3-state Potts model on the hexagonal lattice of chains, with J₁, J₂, J₃ and J₄

The infinite hexagonal lattice of chains consists of the integer points (x, y, z), with metric R² = 3x² + 3xy + 3y² + 2z². Each site has one of 3 colours s, and H = Σ J δ(sᵢ, sⱼ), counting each pair once, with couplings labelled by symmetry class.

class | R² | example | pairs per site
1 | 2 | (0,0,0) to (0,0,1) | 1
2 | 3 | (0,0,0) to (1,0,0) | 3
3 | 5 | (0,0,0) to (1,0,1) | 6
4 | 8 | (0,0,0) to (0,0,2) | 1

Bound the ground-state energy per site, E₀, for (J₁, J₂, J₃, J₄) = (5, 4, 2, 1), (5, 3, 2, 1), (6, 2, 3, 1) and (8, 4, 5, −7).

With spatial averages P = ⟨δ(sᵢ, sⱼ)⟩, the energy per site is E = J₁P₁ + 3J₂P₂ + 6J₃P₃ + J₄P₄. An inequality that holds in every state of a small cluster can be averaged over all the cluster's symmetry images. That makes it a linear constraint on these moments in any configuration, periodic or not. Below, a, b, c, … are the values on a cluster's sites, in order, and brackets give the classes of their pairs. Each step adds a constraint that the last optimum violates, and minimizes E again. The steps were picked from a wider search, with the final certificate known.

For (5, 4, 2, 1), E = 5P₁ + 12P₂ + 12P₃ + P₄. Term by term, E ≥ 0 at the moments (P₁, P₂, P₃, P₄) = (0, 0, 0, 0).
On the tetrahedron a (0,0,0), b (1,0,0), c (0,1,0), d (0,0,1) [ad in class 1; ab, ac, bc in 2; bd, cd in 3], unit weights give ⟨Σ N²⟩ = 4 + 2P₁ + 6P₂ + 4P₃ ≥ 4+1+1, or L₁ = −1 + P₁ + 3P₂ + 2P₃ ≥ 0. Here N is the total weight of the sites of one colour, and 3 integers with a given sum have the least Σ N² when as equal as possible. It was −1 at the last optimum; now linear programming gives E ≥ 4 at (0, 1/3, 0, 0).
On the tetrahedron a (0,0,−1), b (1,0,0), c (0,1,0), d (0,0,1) [bc in 2; ab, ac, bd, cd in 3; ad in 4], unit weights give ⟨Σ N²⟩ = 4 + 2P₂ + 8P₃ + 2P₄ ≥ 4+1+1, or L₂ = −1 + P₂ + 4P₃ + P₄ ≥ 0. It was −2/3; now E ≥ 14/3 at (0, 1/3, 0, 2/3).
On the rectangle a (0,0,0), b (1,0,0), c (0,0,1), d (1,0,1) [ac, bd in 1; ab, cd in 2; ad, bc in 3], unit weights give ⟨Σ N²⟩ = 4 + 4P₁ + 4P₂ + 4P₃ ≥ 4+1+1, or L₃ = −1 + 2P₁ + 2P₂ + 2P₃ ≥ 0. It was −1/3; now E ≥ 5 at (1/7, 1/7, 3/14, 0).
On a (0,0,0), b (1,0,0), c (0,1,0), d (0,0,1), e (1,0,1) [ad, be in 1; ab, ac, bc, de in 2; ae, bd, cd, ce in 3], unit weights give ⟨Σ N²⟩ = 5 + 4P₁ + 8P₂ + 8P₃ ≥ 4+4+1, or L₄ = −1 + P₁ + 2P₂ + 2P₃ ≥ 0. It was −1/7; now E ≥ 11/2 at (1/2, 0, 1/4, 0).
The certificate is E − 11/2 = (1/2)L₂ + 5L₄ + (3/2)P₂ + (1/2)P₄, in which no term is negative. From above, a search of periodic cells suggests colour 1 where 2x − 2y − z ≡ 0, 1 mod 6; colour 2 for 4, 5; otherwise colour 3 (6-site cell). Per cell 3 of 6, 0 of 18, 9 of 36 and 0 of 6 pairs are alike, which matches the optimum, so E₀ = 11/2.
Relative to the ordering energy (a uniformly random configuration’s energy minus this one’s), 10 − 11/2 = 9/2, the gap went 122%, 33%, 19%, 11%, 0, and dropping one constraint reopens it to 11% (L₂) or 11% (L₄). For general couplings the multipliers are (3J₃ − J₁)/2 on L₂, J₁ on L₄, (6J₂ − 3J₁ − 3J₃)/2 on P₂ and (J₁ − 3J₃ + 2J₄)/2 on P₄. Varying J₄ alone, the proof holds for J₄ ≥ 1/2. Below 1/2 the structure is beaten by colour 1 where x − y ≡ 0 mod 3; colour 2 for 1; otherwise colour 3 (3-site cell), with moments (1, 0, 0, 1).

For (5, 3, 2, 1), E = 5P₁ + 9P₂ + 12P₃ + P₄. With L₁ to L₄, E ≥ 5 at (0, 1/3, 1/6, 0).
On a (0,0,−1), b (0,0,0), c (1,0,0), d (0,1,0), e (0,0,1) [ab, be in 1; bc, bd, cd in 2; ac, ad, ce, de in 3; ae in 4], unit weights give ⟨Σ N²⟩ = 5 + 4P₁ + 6P₂ + 8P₃ + 2P₄ ≥ 4+4+1, or L₅ = −2 + 2P₁ + 3P₂ + 4P₃ + P₄ ≥ 0. It was −1/3, but (0, 1/2, 0, 1/2) still reaches 5.
On a (0,0,0), b (1,0,0), c (0,1,0), d (0,0,1), e (1,0,1), with [ab] for δ(a, b), add these lines, whose means follow the arrows:
  2([ad] + [be]) → 4P₁
  2[de] + [ab] + [ac] + [bc] → 5P₂
  2([ae] + [bd] + [cd] + [ce]) → 8P₃
Over 3⁵ states the least sum is 3, so L₆ = −3 + 4P₁ + 5P₂ + 8P₃ ≥ 0. It was −1/2; now E ≥ 31/6 at (1/6, 1/3, 1/12, 1/3).
The certificate is E − 31/6 = (1/2)L₂ + (8/3)L₄ + (1/2)L₅ + (1/3)L₆. Take colour 1 where 2x − 2y − z ≡ 0, 2 mod 6; colour 2 for 1, 5; otherwise colour 3 (6-site cell). Per cell 1 of 6, 6 of 18, 3 of 36 and 2 of 6 pairs are alike, which matches the optimum, so E₀ = 31/6.
Relative to the ordering energy, 9 − 31/6 = 23/6, the gap went 4.3%, 4.3%, 0, and dropping one constraint reopens it to 4.3% (L₂), 9.9% (L₄), 4.3% (L₅) or 4.3% (L₆). As P₄ = 1/3 − (2/3)L₄ + L₅ − (1/3)L₆, any configuration within ε of E₀ has 1/3 − ε ≤ P₄ ≤ 1/3 + 2ε.

For (6, 2, 3, 1), E = 6P₁ + 6P₂ + 18P₃ + P₄. With L₁ to L₆, E ≥ 4 at (0, 3/5, 0, 2/5).
On a (0,0,−1), b (0,0,0), c (1,0,0), d (0,1,0), e (0,0,1), add:
  2([ab] + [be]) → 4P₁
  [bc] + [bd] + [cd] → 3P₂
  2([ac] + [ad] + [ce] + [de]) → 8P₃
  2[ae] → 2P₄
Over 3⁵ states the least sum is 3, so L₇ = −3 + 4P₁ + 3P₂ + 8P₃ + 2P₄ ≥ 0. It was −2/5; now E ≥ 21/5 at (0, 3/5, 0, 3/5).
On a (0,0,0), b (1,0,0), c (0,1,0), d (0,0,1), e (1,0,1), f (0,1,1), add:
  2([ad] + [be] + [cf]) → 6P₁
  [ab] + [ac] + [bc] + [de] + [df] + [ef] → 6P₂
  2([ae] + [af] + [bd] + [bf] + [cd] + [ce]) → 12P₃
Over 3⁶ states the least sum is 4, so L₈ = −2 + 3P₁ + 3P₂ + 6P₃ ≥ 0. It was −1/5; now E ≥ 40/9 at (1/9, 5/9, 0, 4/9).
The certificate is E − 40/9 = (1/3)L₂ + (1/3)L₇ + (14/9)L₈ + (14/3)P₃. Take colour 1 at (1,0,−3), (0,1,−3), (0,0,−1), (0,0,0), (1,0,2), (0,1,2), (0,0,4), (1,0,4), (0,1,4); colour 2 at (0,0,−3), (1,0,−1), (0,1,−1), (0,0,1), (1,0,1), (0,1,1), (1,0,3), (0,1,3), (0,0,5); otherwise colour 3, with periods (1,1,0), (−1,2,0), (0,0,9) (27-site cell). Per cell 3 of 27, 45 of 81, 0 of 162 and 12 of 27 pairs are alike, which matches the optimum, so E₀ = 40/9.
Relative to the ordering energy, 31/3 − 40/9 = 53/9, the gap went 7.5%, 4.2%, 0, and dropping one constraint reopens it to 1.9% (L₂), 1.9% (L₇) or 4.2% (L₈). The simpler choice of colour 1 where 2y + z ≡ 0 mod 4; colour 2 for 2; otherwise colour 3 (4-site cell) has moments (0, 2/3, 0, 1/2), so the certificate's nonzero term is L₂ = 1/6, and it lies (1/3)·(1/6) = 1/18 above the lower bound.

For (8, 4, 5, −7), E = 8P₁ + 12P₂ + 30P₃ − 7P₄. With L₁ to L₈, E ≥ −1/3 at (1/3, 1/3, 0, 1).
The certificate is E + 1/3 = 4L₄ + (4/3)L₈ + 14P₃ + 7(1 − P₄). Take colour 1 where 2x − 2y + 3z ≡ 0, 3 mod 6; colour 2 for 1, 5; otherwise colour 3 (6-site cell). Per cell 2 of 6, 6 of 18, 0 of 36 and 6 of 6 pairs are alike, which matches the optimum, so E₀ = −1/3.
Relative to the ordering energy, 43/3 + 1/3 = 44/3, dropping one constraint reopens the gap to 2.6% (L₄). Dropping just L₈ costs nothing. For general couplings the multipliers are 3J₂ − J₁ on L₄, (2J₁ − 3J₂)/3 on L₈, 6J₃ − 2J₁ on P₃ and −J₄ on (1 − P₄). Varying J₄ alone, the proof holds for J₄ ≤ 0.

The searches whose results were kept took 0.4 s.